Ising model on the cubic lattice of linked octahedra: how to share the energy among clusters

The infinite cubic lattice of linked octahedra consists of the integer points (x, y, z) with exactly two coordinates divisible by 3, with metric R² = x² + y² + z². Each site has a spin σ = ±1, and H = Σ J σᵢσⱼ, counting each pair once, with couplings labelled by symmetry class.

class | R² | example | pairs per site
1 | 1 | (1,0,0) to (2,0,0) | 1/2
2 | 2 | (1,0,0) to (0,1,0) | 2
3 | 4 | (−1,0,0) to (1,0,0) | 1/2

Bound the ground-state energy per site, E₀, for (J₁, J₂, J₃) = (5, 3, 2), (3, 1, 1) and (−5, 1, 1).

With spatial averages C = ⟨σᵢσⱼ⟩, the energy per site is E = (1/2)J₁C₁ + 2J₂C₂ + (1/2)J₃C₃. If a cluster's energy ε averages to E over its symmetry images, then E₀ ≥ min ε. Equal shares divide each coefficient by the number of such terms in the cluster. Optimized shares, from a linear program, move weight between terms that are congruent under the lattice's symmetries. Consistent marginals also allow differences of congruent products that are not in H, which average to zero too. Every bound is checked exactly on all states. The clusters need not be nested, and a site's letter also stands for its value.

sites | cluster | terms in C₁, C₂, C₃ | states up to symmetry
5 | a (−1,0,0), b (1,0,0), c (2,0,0), d (0,1,0), e (0,0,1) | 1, 5, 1 | 24
10 | a (0,0,−1), b (3,0,−1), c (0,−1,0), d (3,−1,0), e (1,0,0), f (2,0,0), g (0,1,0), k (3,1,0), l (0,0,1), m (3,0,1) | 1, 16, 4 | 123
12 | a (0,0,−1), b (3,0,−1), c (0,−1,0), d (3,−1,0), e (−1,0,0), f (1,0,0), g (2,0,0), k (4,0,0), l (0,1,0), m (3,1,0), o (0,0,1), p (3,0,1) | 1, 24, 6 | 466

The 5-site cluster can be checked by hand. The table below lists its states up to symmetry and a flip of all spins, with their sums of the terms in C₁, C₂, C₃, and their energies.
For (5, 3, 2), equal shares for (C₁, C₂, C₃) are (5/2, 6/5, 1), which gives ε₁ ≥ −51/10. Adding (2/15)de − (1/15)(ad + ae), which averages to 0, gives ε₁′ ≥ −29/6.
For (3, 1, 1), equal shares are (3/2, 2/5, 1/2), which gives ε₂ ≥ −12/5. Adding −(1/15)de + (1/30)(bd + be), which averages to 0, gives ε₂′ ≥ −7/3.
For (−5, 1, 1), equal shares are (−5/2, 2/5, 1/2), which gives ε₃ ≥ −17/5. Adding −(1/15)de + (1/30)(bd + be), which averages to 0, gives ε₃′ ≥ −10/3.

abcde | sums of its terms | 10ε₁ | 30ε₁′ | 10ε₂ | 15ε₂′ | 10ε₃ | 15ε₃′
+++++ | 1, 5, 1 | 95 | 285 | 40 | 60 | 0 | 0
++++− | 1, −1, 1 | 23 | 65 | 16 | 25 | −24 | −35
+++−− | 1, −3, 1 | −1 | 5 | 8 | 10 | −32 | −50
++−++ | −1, 5, 1 | 45 | 135 | 10 | 15 | 50 | 75
++−+− | −1, −1, 1 | −27 | −85 | −14 | −20 | 26 | 40
++−−− | −1, −3, 1 | −51 | −145 | −22 | −35 | 18 | 25
+−+++ | −1, 1, −1 | −23 | −69 | −16 | −26 | 24 | 34
+−++− | −1, −1, −1 | −47 | −145 | −24 | −35 | 16 | 25
+−+−− | −1, 1, −1 | −23 | −61 | −16 | −24 | 24 | 36
+−−++ | 1, 1, −1 | 27 | 81 | 14 | 19 | −26 | −41
+−−+− | 1, −1, −1 | 3 | 5 | 6 | 10 | −34 | −50
+−−−− | 1, 1, −1 | 27 | 89 | 14 | 21 | −26 | −39

For (5, 3, 2), take σ = −1 only at (0,0,−1), (2,0,0), (0,1,0), (0,0,1), (1,0,3), (0,1,3), with periods (3,3,0), (3,0,3), (0,3,3) (12-site cell). Its moments (C₁, C₂, C₃) are (−1, −1/3, 1/3), so E₀ ≤ −25/6. The table gives a lowest state of each cluster under equal shares, and its lower bounds. Gaps, in brackets, are relative to the ordering energy (a uniformly random configuration’s energy minus this one’s), 25/6. Consistent marginals gain nothing over optimized shares on these clusters. An entry “same” repeats the bound to its left.

sites | lowest state | equal | optimized
5 | ++−−− | −51/10 (22%) | −29/6 (16%)
10 | ++−−+−−−++ | −9/2 (8.0%) | −25/6
12 | +++−−−+++−−− | −25/6 | same

So E₀ = −25/6. On 5 sites equal shares pick ++−−−, which, averaged over the cluster's symmetries, gives ⟨ad⟩ = −1 but ⟨de⟩ = 1, although these are congruent.

For (3, 1, 1), take σ = −1 only where x − y − z ≡ 1 mod 3 (6-site cell). Its moments are (−1, 0, −1), so E₀ ≤ −2. Gaps, in brackets, are relative to the ordering energy, 2. Consistent marginals gain nothing over optimized shares on these clusters.

sites | lowest state | equal | optimized
5 | +−++− | −12/5 (20%) | −7/3 (17%)
10 | +++++−−+−− | −2 | same
12 | +++++−+−−−−− | −2 | same

So E₀ = −2. On 5 sites equal shares pick +−++−, which gives ⟨bd⟩ = 0 but ⟨de⟩ = −1.

For (−5, 1, 1), take σ = −1 only at (−1,0,0), (1,0,0), (2,0,0), (0,1,0), (0,2,0), (1,0,3), with periods (3,3,0), (3,0,3), (0,3,3) (12-site cell). Its moments are (1, −1/3, 1/3), so E₀ ≤ −3. Gaps, in brackets, are relative to the ordering energy, 3. Consistent marginals gain nothing over optimized shares on these clusters.

sites | lowest state | equal | optimized
5 | +−−+− | −17/5 (13%) | −10/3 (11%)
10 | ++++++−−−− | −3 | same
12 | +++++−−+−−−− | −3 | same

So E₀ = −3.

The linear programs for the two largest clusters took 0.06 s on 10 sites and 0.2 s on 12 sites.